⁶⁸Ni in the p3/2–f5/2–p1/2–g9/2 shell model with a quadrupole force, spin 1

⁶⁸Ni is modelled as twelve neutrons outside an inert ⁵⁶Ni core, in the finite basis of the orbits 1p3/2, 0f5/2, 1p1/2 and 0g9/2 at ε = 0, 0.8, 1.1 and 3.5 MeV. They interact only through the force −0.05 MeV·(r₁r₂/b²)² P₂(cos θ₁₂) between distinct nucleons, for oscillator orbitals of length b. Bound E, the lowest of the 2,155 levels with spin I = 1 and either parity.

Bounds are rounded outwards (lower ones down, upper ones up). Gaps come from the printed numbers.

Some diagonal elements of the interaction V, in MeV:
f5/2–f5/2, J = 0, 2, 4: −0.231, −0.023, 0.116
f5/2–p1/2, J = 2, 3: −0.028, 0.140
f5/2–g9/2, J = 2…7: −0.236, −0.081, 0.064, 0.150, 0.111, −0.129
p1/2–p1/2, J = 0: 0
p1/2–g9/2, J = 4, 5: 0, 0
g9/2–g9/2, J = 0, 2, 4, 6, 8: −0.367, −0.239, −0.006, 0.178, 0.067
Between J = 0 pairs in p3/2, f5/2, p1/2, g9/2, V ≈ [−0.203, −0.049, −0.286, 0; −0.049, −0.231, −0.242, 0; −0.286, −0.242, 0, 0; 0, 0, 0, −0.367].

Average over all determinants of (p3/2)⁴ (f5/2)⁶ (p1/2)². Pair counts times means of the unrounded V are 6·0.068 for p3/2–p3/2, 24·0.010 for p3/2–f5/2, 8·0.101 for p3/2–p1/2, 15·0.046 for f5/2–f5/2 and 12·0.070 for f5/2–p1/2, with a mean of 0 for the other pair. With Σε = 7, this centroid, taken without regard to spin, is 9.99.

H is the sum over 66 pairs of V + (ε₁ + ε₂)/11, whose lowest eigenvalues are at least −0.433 (J = 0⁺), −0.255 (J = 2⁺), −0.083 (J = 0⁺), −0.078 (J = 1⁺), −0.006 (J = 2⁺) and 0.005 (J = 4⁺). So E ≥ 66·(−0.433) ≥ −28.58. By Yang's bound one pair state holds at most 12·12/(2·22) = 36/11 pairs, so filling the multiplets gives E ≥ (36/11)·(−0.433) + (180/11)·(−0.255) + (36/11)·(−0.083) + (108/11)·(−0.078) + (180/11)·(−0.006) + (186/11)·0.005 ≥ −6.65.

Minimizing ⟨H⟩ over two-body density matrices that obey necessary conditions gives a lower bound. Coupled to good angular momentum, the matrix has 65 entries, with ⟨I²⟩ = 2 (which fixes the spin only on average). D, Q and G require ⟨O†O⟩ ≥ 0 for O = aa, a†a† and a†a, and T1 and T2 require ⟨O†O + OO†⟩ ≥ 0 for a†a†a† and a†a†a, in blocks labelled by the rank and parity of O. Where a row's optimum clearly violates a block not yet imposed, one is named.
conditions | blocks, largest size | E ≥ | gap | violated eigenvalue | time
D | 13, 6 | −19.09 | 6089% | G(1⁺): −16 | 20 ms
DQ | 26, 6 | 8.40 | 902% | G(1⁺): −4.0 | 30 ms
DG | 29, 9 | 10.02 | 596% | Q(0⁺): −0.0040 | 60 ms
DQG | 42, 9 | 10.03 | 594% | T2(3/2⁺): −0.0023 | 80 ms
+T1 | 63, 16 | 10.04 | 592% | – | 0.2 s
+T2 | 88, 50 | 10.04 | 592% | – | 1 s
From above, diagonalization in the better parity sector (23,449 states, 9 s) gives 13.18. So 10.04 ≤ E ≤ 13.18 MeV, with the lower bound from the +T1 row, whose own certificate isn't printed. Gaps to that upper bound are shares of 0.530 MeV, the depth of V's lowest eigenvalue.

In the trial state, the DQG certificate's squares make up its gap of 3.15 MeV (G 73%, D 22%, Q 5%). Of its 16 G blocks, this matters most. Listed, from unrounded values, are the lowest eigenvalue at the DQ optimum, the MeV lost if the block is dropped, and its squares' value in the trial state.
block | eigenvalue | loss | value
(3⁺) | −2.00 | 0.0059 | 0.95

The orbits' occupations (uncertified), and the number of pairs in the fullest J = 0 state:
optimum | p3/2 | f5/2 | p1/2 | g9/2 | pairs
DQ | 3.00 | 3.00 | 1.00 | 5.00 | 12.63
DQG | 4.00 | 5.99 | 1.99 | 0.03 | 1.00
+T1 | 4.00 | 5.98 | 1.99 | 0.03 | 1.00
+T2 | 4.00 | 5.98 | 1.99 | 0.03 | 1.00
diagonalization | 3.89 | 4.96 | 1.16 | 2.00 | 0.94

The lowest level of each of these spins, with the same H, has these two lower bounds and upper bound:
I | DQG | +T2 | E ≤
0 | 9.98 | 9.98 | 9.99
1 | 10.03 | 10.04 | 13.18
2 | 10.12 | 10.15 | 12.29
3 | 10.25 | 10.32 | 12.36
4 | 10.42 | 10.54 | 11.50
5 | 10.64 | 10.82 | 11.50
6 | 10.90 | 11.16 | 12.16
Above the I = 0 level, I = 4 lies at 0.55 to 1.52, I = 5 lies at 0.83 to 1.52 and I = 6 lies at 1.17 to 2.18 MeV, and I = 1, 2 and 3 lie above it too. A mixture of the I = 0 and 5 trial states has the same ⟨I²⟩ as I = 1 and an energy of at most 10.10, so no further positivity condition could lift that spin's bound above that energy.